Linear HeHHe⁴⁺ along a magnetic field of 2.4e10 T

Nuclei of charges 2, 1 and 2 are fixed on the z axis at −0.06, 0 and 0.06, at distances r₁, r₂ and r₃ from the electron. In atomic units the nonrelativistic electron has H = ½(p + A)² − 50000 − 2/r₁ − 1/r₂ − 2/r₃, with A = 50000(−y, x, 0), so B = 100000, and the lowest Landau level is at 0. In the 3D continuum, enclose E, the lowest level with L_z = 0.

Bounds, including those on constants and percentages, are rounded outwards (lower ones down, upper ones up), as are the least and greatest depths. Gaps and percentages come from the printed numbers.

A share 0.022 of p²/2 holds the united charge's level n = 1 at −12.5/0.022, and lowers the Landau level by 50000(1 − √0.978) ≈ 553, so E ≥ −1122.

The Landau level n costs 100000n. Let Vₙ(z) be the attraction's element between levels 0 and n. A unit charge at the origin has V₀ = √50000·g, with ζ = √50000·|z| and g = √π exp(ζ²) erfc ζ. That peaks at √(50000π) ≤ 397, where (Vₙ/V₀)² = 1/4, 9/64 and 25/256 for n = 1, 2, 3, and falls as 1/|z| − 0.00001/|z|³. On n ≥ 1, a computed matrix norm gives 1/r ≤ 1.61n√B, so the attraction uses at most 5·1.61/√100000 ≤ 0.026 of those levels' cost. Completing the square on them puts E between the lowest levels of the 1D wells V₀ (of all the nuclei) and
  W = V₀ + Y/0.974,  Y = Σ Vₙχₙ over all n ≥ 1.
Freezing z gives χₙ = Vₙ/(100000n), and Schur's test allows the smoothed χₙ = (100000n + ½p_z²)⁻¹Vₙ. The table's Y is summed from unrounded Vₙ.
z | axial attraction | V₀ | V₁ | V₂ | frozen Y | smoothed Y
0 | ∞ | 463 | 198 | 150 | 0.69 | 0.35
0.03 | 122 | 121 | 1.07 | 0.032 | 1.1e-5 | 1.2e-5
0.06 | ∞ | 826 | 396 | 300 | 2.8 | 1.4
0.061 | 2030 | 659 | 245 | 160 | 0.81 | 0.63
0.062 | 1030 | 543 | 157 | 85 | 0.30 | 0.30
0.064 | 532 | 395 | 72.3 | 28 | 0.057 | 0.078
0.068 | 280 | 252 | 21.1 | 4.7 | 0.0046 | 0.0073
0.08 | 127 | 124 | 2.21 | 0.14 | 4.9e-5 | 5.8e-5
0.14 | 42.1 | 42.1 | 0.0448 | 1.9e-4 | 2.0e-8 | 2.0e-8

The nodes of u″ = −q²u, q² = 2(depth + ε), count the levels below ε. Take ε = −216 with the frozen W's greatest depth in each step, and ε = −111 with V₀'s least. Start from u′(0) = 0, by symmetry, and carry q and u′/u unrounded.
z | greatest | q | final u′/u | least | q | final u′/u
0 to 0.004 | 464 | 22.3 | −1.99 | 248 | 16.6 | −1.10
0.004 to 0.01 | 249 | 8.12 | −2.41 | 160 | 9.90 | −1.70
0.01 to 0.04 | 161 | 10.5i | 0.840 | 119 | 4.00 | −2.30
0.04 to 0.05 | 223 | 3.74 | 0.694 | 142 | 7.87 | −2.99
0.05 to 0.056 | 399 | 19.1 | −1.51 | 221 | 14.8 | −4.39
0.056 to 0.059 | 662 | 29.9 | −4.21 | 397 | 23.9 | −6.19
0.059 to 0.062 | 829 | 35.0 | −8.00 | 542 | 29.4 | −8.95
0.062 to 0.066 | 544 | 25.6 | −11.0 | 307 | 19.8 | −10.9
0.066 to 0.073 | 309 | 13.6 | −13.3 | 174 | 11.2 | −12.8
0.073 to 0.09 | 176 | 8.94i | −15.4 | 90.3 | 6.43i | −15.4
Beyond 0.09 the depths 90.6 and 0 add a node if u′/u < −15.8 and −14.9. With 0 and 1 nodes in z > 0, −216 ≤ E ≤ −111.

With fine steps, and χ₁ to χ_N smoothed and used in the trial f(z)(|0⟩ + Σχₙ|n⟩):
N | lower | upper | gap/binding | seconds
0 | −155.522 | −155.456 | 0.042% | 0.7
1 | −155.513 | −155.484 | 0.019% | 0.8
3 | −155.510 | −155.492 | 0.012% | 0.8
10 | −155.510 | −155.495 | 0.0096% | 0.8
40 | −155.509 | −155.496 | 0.0084% | 0.8
Relative gaps use the electron's binding energy at the best upper bound, 155.496, or about 4230 eV. The adiabatic approximation, which keeps V₀ alone, has its level between −155.467 and −155.456. So the fine steps account for a gap of at most 0.0071%, and that approximation misses between 0.018% and 0.035% of the binding. The binding energy is overstated 7.2 times by the shared kinetic energy.

The adiabatic state has ⟨V₀⟩ ≈ 189 and √⟨z²⟩ ≈ 0.0663 (uncertified), and rms distance from the axis √(2/100000) ≈ 0.00447.

At spacing R the nuclei repel with 6/R:
R | E from | to | total from | to
0.015 | −245.55 | −245.52 | 154.45 | 154.48
0.03 | −205.98 | −205.95 | −5.98 | −5.95
0.045 | −176.83 | −176.81 | −43.50 | −43.47
0.06 | −155.51 | −155.49 | −55.51 | −55.49
0.09 | −127.15 | −127.13 | −60.49 | −60.46
0.12 | −109.65 | −109.63 | −59.65 | −59.63
0.24 | −81.98 | −81.96 | −56.98 | −56.96
So among equal spacings the total has a local minimum between R = 0.06 and 0.12. A lone He⁺ with L_z = 0 has its lowest level between −70.40 and −70.38, below every total here.